Hydrogen in a magic-angle cone: hypervirial bounds

In atomic units, H = −½∇² − 1/r acts in the 3D continuum region r < 3, cos θ > 1/√3, with ψ = 0 at r = 3 and ψ = 0 on the cone. Use moments of the density to locate E, the second level with the angular factor 3cos²θ − 1, and its force on the wall at r = R = 3, meaning −∂E/∂R at fixed potential. Levels are counted within that sector.

Bounds, including intermediate ones, are rounded outwards (lower ones down, upper ones up). Gaps come from the printed numbers.

With r = 3x and e = 18E, u = r × (radial function) obeys −u″ + Qu = eu, where Q = 6/x² − 6/x. Let ∫u² dx = 1 and w = u′(1)². For g(0) = 0, the commutator with g∂ + ∂g gives ⟨Dg⟩ = g(1)w, where Dg = ½g‴ + 2(e − Q)g′ − Q′g. So
  g = x: w = 2e + 6⟨1/x⟩
  g = x²: w = 4e⟨x⟩ − 12⟨1/x⟩ + 18
  g = x³: w = 6e⟨x²⟩ − 21 + 30⟨x⟩
  g = x⁴: w = 8e⟨x³⟩ − 24⟨x⟩ + 42⟨x²⟩
  g = x⁵: w = 10e⟨x⁴⟩ − 18⟨x²⟩ + 54⟨x³⟩
  g = x⁶: w = 12e⟨x⁵⟩ + 66⟨x⁴⟩
  g = x⁷: w = 14e⟨x⁶⟩ + 33⟨x⁴⟩ + 78⟨x⁵⟩
  g = x⁸: w = 16e⟨x⁷⟩ + 84⟨x⁵⟩ + 90⟨x⁶⟩
If Dg > 0 inside and g(1) ≤ 0, the two sides have opposite signs, so no level has that e. Dg is linear in e, so checking two energies excludes all between. The windows below are placed knowing the levels, from local-energy bounds.

g = x − 14x² + 102x³ − 405x⁴ + 867x⁵ − 998x⁶ + 582x⁷ − 135x⁸ has g(1) = 0 and
  x·Dg = e(2x − 56x² + 612x³ − 3240x⁴ + 8670x⁵ − 11976x⁶ + 8148x⁷ − 2160x⁸) + 174 − 2394x + 12780x² − 32616x³ + 46818x⁴ − 46662x⁵ + 34056x⁶ − 12150x⁷.
At e = 35 that is 174 − 2324x + 10820x² − 11196x³ − 66582x⁴ + 256788x⁵ − 385104x⁶ + 273030x⁷ − 75600x⁸, which stays above 0.29 on 0 < x < 1, coming closest near x = 0.74.
At e = 44 that is 174 − 2306x + 10316x² − 5688x³ − 95742x⁴ + 334818x⁵ − 492888x⁶ + 346362x⁷ − 95040x⁸, which stays above 0.86 on 0 < x < 1, coming closest near x = 0.46.
This excludes 35 ≤ e ≤ 44.

g = 11x − 167x² + 1125x³ − 4018x⁴ + 7936x⁵ − 8658x⁶ + 4879x⁷ − 1108x⁸ has g(1) = 0 and
  x·Dg = e(22x − 668x² + 6750x³ − 32144x⁴ + 79360x⁵ − 103896x⁶ + 68306x⁷ − 17728x⁸) + 2070 − 26631x + 130182x² − 311604x³ + 428544x⁴ − 410421x⁵ + 287490x⁶ − 99720x⁷.
At e = 49 that is 2070 − 25553x + 97450x² + 19146x³ − 1146512x⁴ + 3478219x⁵ − 4803414x⁶ + 3247274x⁷ − 868672x⁸, which stays above 1.8 on 0 < x < 1, coming closest near x = 0.25.
At e = 52 that is 2070 − 25487x + 95446x² + 39396x³ − 1242944x⁴ + 3716299x⁵ − 5115102x⁶ + 3452192x⁷ − 921856x⁸, which stays above 0.96 on 0 < x < 1, coming closest near x = 0.25.
This excludes 49 ≤ e ≤ 52.

Local-energy bounds show that the second level is the only one between e = 52 and 104, with the next Δ ≈ 67.5 higher. For each degree of g, linear programs extend chains of excluded windows inwards from those two values until the steps become small, each aimed part of the way to the known level and checked exactly. On what is left, any g with g(1) = 1 puts w between the extremes of Dg.
degree | new windows | e ≥ | e ≤ | gap/Δ | w ≥ | w ≤ | seconds
4 | 0 | 52 | 104 | 0.77 | – | – | 0.05
6 | 0 | 52 | 104 | 0.77 | – | – | 0.07
8 | 1 | 52 | 104 | 0.77 | – | – | 0.1
10 | 3 | 63 | 104 | 0.61 | – | – | 0.2
12 | 13 | 69.0 | 73.5 | 0.067 | 150.5 | 159.3 | 0.6
14 | 10 | 70.11 | 70.62 | 0.0076 | 152.72 | 153.72 | 0.6
16 | 11 | 70.348 | 70.392 | 6.5e-4 | 153.181 | 153.268 | 0.8
The best of these give 3.9082 ≤ E ≤ 3.9107, and the force w/(2R³) = w/54 lies between 2.8366 and 2.8383.

The eigenfunction has e ≈ 70.4, ⟨1/x⟩ ≈ 2.081, ⟨x⟩ ≈ 0.5691 and ⟨x²⟩ ≈ 0.3722 (uncertified), so the first relation reads w ≈ 140.8 + 12.5 ≈ 153.